Testing nine moments of four fermion modes

The c are fermion operators, and n = c†c. Does any state have these means?
  (a) ⟨n₁⟩ = 0.4, ⟨n₂⟩ = 0.5, ⟨n₃⟩ = 0.6, ⟨n₁n₂⟩ = 0, ⟨n₃n₄⟩ = 0.1, ⟨c†₁c₂⟩ = 0.2, ⟨c†₃c₄⟩ = 0.2, ⟨n₁c†₃c₄⟩ = 0, ⟨c†₁c†₃c₄c₂⟩ = 0.5
  (b) ⟨n₁⟩ = 0.54, ⟨n₂⟩ = 0.86, ⟨n₃⟩ = 0.86, ⟨n₁n₂⟩ = 0.06, ⟨n₃n₄⟩ = 0.56, ⟨c†₁c₂⟩ = −0.08, ⟨c†₃c₄⟩ = −0.02, ⟨n₁c†₃c₄⟩ = 0.26, ⟨c†₁c†₃c₄c₂⟩ = −0.24
  (c) ⟨n₁⟩ = 0.1, ⟨n₂⟩ = 0.7, ⟨n₃⟩ = 1, ⟨n₁n₂⟩ = 0.1, ⟨n₃n₄⟩ = 0.7, ⟨c†₁c₂⟩ = 0, ⟨c†₃c₄⟩ = 0, ⟨n₁c†₃c₄⟩ = 0.1, ⟨c†₁c†₃c₄c₂⟩ = −0.4
  (d) ⟨n₁⟩ = 0.36, ⟨n₂⟩ = 0.66, ⟨n₃⟩ = 0.56, ⟨n₁n₂⟩ = 0.26, ⟨n₃n₄⟩ = 0.14, ⟨c†₁c₂⟩ = 0.18, ⟨c†₃c₄⟩ = −0.5, ⟨n₁c†₃c₄⟩ = −0.02, ⟨c†₁c†₃c₄c₂⟩ = 0.18

(a) For A = x₁ + x₂·n₁ + x₃·c†₁c₂ + x₄·c†₄c₃ with real x, every state has ⟨A†A⟩ = xᵀMx ≥ 0 (the G condition). Here Mᵢⱼ is the real part of ⟨Oᵢ†Oⱼ⟩, for the operators O in A. The given means are real, so the adjoint of each operator has the same mean:
  M₁₁ = 1; M₁₂ = ⟨n₁⟩; M₁₃ = ⟨c†₁c₂⟩; M₁₄ = ⟨c†₃c₄⟩
  M₂₂ = ⟨n₁⟩; M₂₃ = ⟨c†₁c₂⟩; M₂₄ = ⟨n₁c†₃c₄⟩
  M₃₃ = ⟨n₂⟩ − ⟨n₁n₂⟩; M₃₄ = ⟨c†₁c†₃c₄c₂⟩
  M₄₄ = ⟨n₃⟩ − ⟨n₃n₄⟩
With the given numbers, M = [[1, 0.4, 0.2, 0.2], [0.4, 0.4, 0.2, 0], [0.2, 0.2, 0.5, 0.5], [0.2, 0, 0.5, 0.5]]. No principal 2 × 2 minor is negative. Completing squares,
  10xᵀMx = (2x₁ + 2x₂ + x₃)² + (2/3)(3x₁ + x₄)² + (1/4)(4x₃ + 5x₄)² − (23/12)x₄².

The squared forms are independent, so a negative coefficient makes xᵀMx negative for some x, and no state has these means. For example, A = n₁ − 2c†₁c₂ + 2c†₄c₃ demands ⟨n₁⟩ + 4⟨n₂⟩ + 4⟨n₃⟩ − 4⟨c†₁c₂⟩ − 4⟨n₁n₂⟩ − 4⟨n₃n₄⟩ + 4⟨n₁c†₃c₄⟩ − 8⟨c†₁c†₃c₄c₂⟩ ≥ 0, but 0.4 + 4·0.5 + 4·0.6 − 4·0.2 − 4·0.1 − 8·0.5 = −0.4.

(b) With the given numbers, M = [[1, 0.54, −0.08, −0.02], [0.54, 0.54, −0.08, 0.26], [−0.08, −0.08, 0.8, −0.24], [−0.02, 0.26, −0.24, 0.3]]. Completing squares,
  50xᵀMx = (2/5)(−x₁ − x₂ + 10x₃ − 3x₄)² + (1/285)(−11x₁ + 59x₂ + 57x₄)² + (1/11685)(823x₁ + 410x₂)² − (1802/205)x₁².

No state has these means: A = 2 − 3n₁ + c†₁c₂ + 3c†₄c₃ demands 4 − 3⟨n₁⟩ + ⟨n₂⟩ + 9⟨n₃⟩ − 2⟨c†₁c₂⟩ + 12⟨c†₃c₄⟩ − ⟨n₁n₂⟩ − 9⟨n₃n₄⟩ − 18⟨n₁c†₃c₄⟩ + 6⟨c†₁c†₃c₄c₂⟩ ≥ 0, but 4 − 3·0.54 + 0.86 + 9·0.86 − 2·(−0.08) + 12·(−0.02) − 0.06 − 9·0.56 − 18·0.26 + 6·(−0.24) = −0.32.

(c) With the given numbers, M = [[1, 0.1, 0, 0], [0.1, 0.1, 0, 0.1], [0, 0, 0.6, −0.4], [0, 0.1, −0.4, 0.3]]. Completing squares,
  10xᵀMx = (2/3)(3x₃ − 2x₄)² + (1/3)(3x₂ + x₄)² + (1/10)(10x₁ + x₂)² − (21/10)x₂².

No state has these means: A = n₁ − c†₁c₂ − 2c†₄c₃ demands ⟨n₁⟩ + ⟨n₂⟩ + 4⟨n₃⟩ − 2⟨c†₁c₂⟩ − ⟨n₁n₂⟩ − 4⟨n₃n₄⟩ − 4⟨n₁c†₃c₄⟩ + 4⟨c†₁c†₃c₄c₂⟩ ≥ 0, but 0.1 + 0.7 + 4 − 0.1 − 4·0.7 − 4·0.1 + 4·(−0.4) = −0.1.

(d) With the given numbers, M = [[1, 0.36, 0.18, −0.5], [0.36, 0.36, 0.18, −0.02], [0.18, 0.18, 0.4, 0.18], [−0.5, −0.02, 0.18, 0.42]]. Completing squares,
  50xᵀMx = (1/18)(18x₁ + 18x₂ + 9x₃ − x₄)² + 2(4x₁ − 3x₄)² + (1/62)(31x₃ + 19x₄)² − (803/279)x₄².

No state has these means: A = 2 − n₁ − 2c†₁c₂ + 3c†₄c₃ demands 4 − 3⟨n₁⟩ + 4⟨n₂⟩ + 9⟨n₃⟩ − 4⟨c†₁c₂⟩ + 12⟨c†₃c₄⟩ − 4⟨n₁n₂⟩ − 9⟨n₃n₄⟩ − 6⟨n₁c†₃c₄⟩ − 12⟨c†₁c†₃c₄c₂⟩ ≥ 0, but 4 − 3·0.36 + 4·0.66 + 9·0.56 − 4·0.18 + 12·(−0.5) − 4·0.26 − 9·0.14 − 6·(−0.02) − 12·0.18 = −0.46.